The lowest band of a two-dimensional electron in a reversing magnetic field

H = −∂²/∂x² + (−i∂/∂y − A(x))² acts in the continuum plane. The field B = A′ is 1 for x < 0, −1 for 0 < x < 1.5, 2 for 1.5 < x < 3 and 1 for x > 3, and A(0) = 0. Enclose E, the bottom of the spectrum.

Bounds are rounded outwards (lower ones down, upper ones up), and the least values of G and the parabolas' minima are rounded down. Gaps come from the printed numbers.

Here A = x, −x, 2x − 4.5 and x − 1.5 in turn. For ψ = e^(iky)f(x), the potential for f is (A − k)², with lowest level E(k). The commutator of the two velocities gives H ≥ B ≥ −1. Keeping some kinetic energy, H ≥ −0.8775∂²/∂x² + 0.35B, a potential with steps 0.35, −0.35, 0.7 and 0.35 whose spectrum starts above 0.206.

From above, take f = 9 − x² on −3 < x < 3, and 0 elsewhere.
x | ∫f² | ∫f′² | ∫Af² | ∫A²f²
−3 to 0 | 648/5 | 36 | −243/2 | 5832/35
0 to 1.5 | 16443/160 | 9/2 | −8991/128 | 296703/4480
1.5 to 3 | 4293/160 | 63/2 | −729/40 | 99873/4480
The best k is ⟨A⟩ ≈ −0.81006, with energy 0.2778 + 0.9844 − 0.6562, so E ≤ 0.606.

At k = −0.7, for any continuous F, expanding ∫(f′ + Ff)² ≥ 0 bounds E(k) by the least of G = F′ − F² + (A + 0.7)².
x | F | G | least
below −1.5 | 0.14 + 0.8x | 1.2704 + 1.176x + 0.36x² | 0.310
−1.5 to −1 | 0.14 + 0.8x | 1.2704 + 1.176x + 0.36x² | 0.316
−1 to −0.5 | 0.02 + 0.68x | 1.1696 + 1.3728x + 0.5376x² | 0.334
−0.5 to 0 | −0.12 + 0.4x | 0.8756 + 1.496x + 0.84x² | 0.337
0 to 0.5 | −0.12 + 0.28x | 0.7556 − 1.3328x + 0.9216x² | 0.319
0.5 to 1 | −0.14 + 0.32x | 0.7904 − 1.3104x + 0.8976x² | 0.312
1 to 1.5 | −0.1 + 0.28x | 0.76 − 1.344x + 0.9216x² | 0.337
1.5 to 2 | −0.82 + 0.76x | 14.5276 − 13.9536x + 3.4224x² | 0.310
2 to 2.5 | −0.82 + 0.76x | 14.5276 − 13.9536x + 3.4224x² | 0.304
2.5 to 3 | 0.98 + 0.04x | 13.5196 − 15.2784x + 3.9984x² | 0.313
above 3 | −1.9 + x | −1.97 + 2.2x | 4.630
So E(−0.7) ≥ 0.304, against an uncertified estimate of 0.510.

Outside −4 ≤ k ≤ 4, |A − k| ≥ 2.5 for 0 ≤ x ≤ 3. Any zero of A − k then has 2.5 magnetic lengths of uniform field on each side. Cut out with Neumann ends, that oscillator starts above 0.98|B|, and the potential is higher everywhere else, so E(k) ≥ 0.98. In between, E(k) − k² is a minimum of functions linear in k, so it's concave and lies above its chords. Fine step potentials bound E(k) at each node:
k | E(k) ≥ | parabola below E back to the last node (rounded) | its minimum
−4 | 0.999 | – | –
−3 | 0.999 | k² + 7.0000k + 12.9990 | 0.749 at −3.50
−2 | 0.990 | k² + 4.9910k + 6.9720 | 0.744 at −2.50
−1.3 | 0.752 | k² + 2.9600k + 2.9100 | 0.719 at −1.48
−1 | 0.579 | k² + 1.7233k + 1.3023 | 0.579 at −1
−0.7 | 0.509 | k² + 1.4667k + 1.0457 | 0.507 at −0.73
−0.6 | 0.516 | k² + 1.3700k + 0.9780 | 0.508 at −0.69
0 | 0.883 | k² + 1.2117k + 0.8830 | 0.516 at −0.6
0.9 | 1.601 | k² − 0.1022k + 0.8830 | 0.880 at 0.05
2 | 1.168 | k² − 3.2936k + 3.7553 | 1.043 at 1.65
3 | 1.013 | k² − 5.1550k + 7.4780 | 0.834 at 2.58
4 | 1.000 | k² − 7.0130k + 13.0520 | 0.756 at 3.51
The weakest stretch, −1 to −0.7, gives E ≥ 0.507.

Finite elements at k = −0.69 give E ≤ 0.509907. Adding nodes where the bound is weakest, with each E(k) bounded to five places:
nodes | weakest k | lower | gap/max abs(B) | seconds
2 | −1e-5 | −15 | 7.8 | 0.9
4 | 1.99 | −3.1 | 1.8 | 2
7 | 0.93 | 0.02 | 0.24 | 2
11 | −0.62 | 0.5029 | 0.0035 | 4
14 | −0.69 | 0.509820 | 4.4e-5 | 5
With 14 nodes, the parabolas stay above the unrounded upper bound outside [−0.7, −0.68], so any minimizing k lies there.

At k = −0.69, ⟨x⟩ ≈ 0.28, ⟨(A − k)²⟩ ≈ 0.245 and E″ ≈ 1.5, and the regions hold 0.3972, 0.4831, 0.1187 and 9.3e-4 of the state (uncertified). The band dips at least 0.490 below the bulk Landau level 1.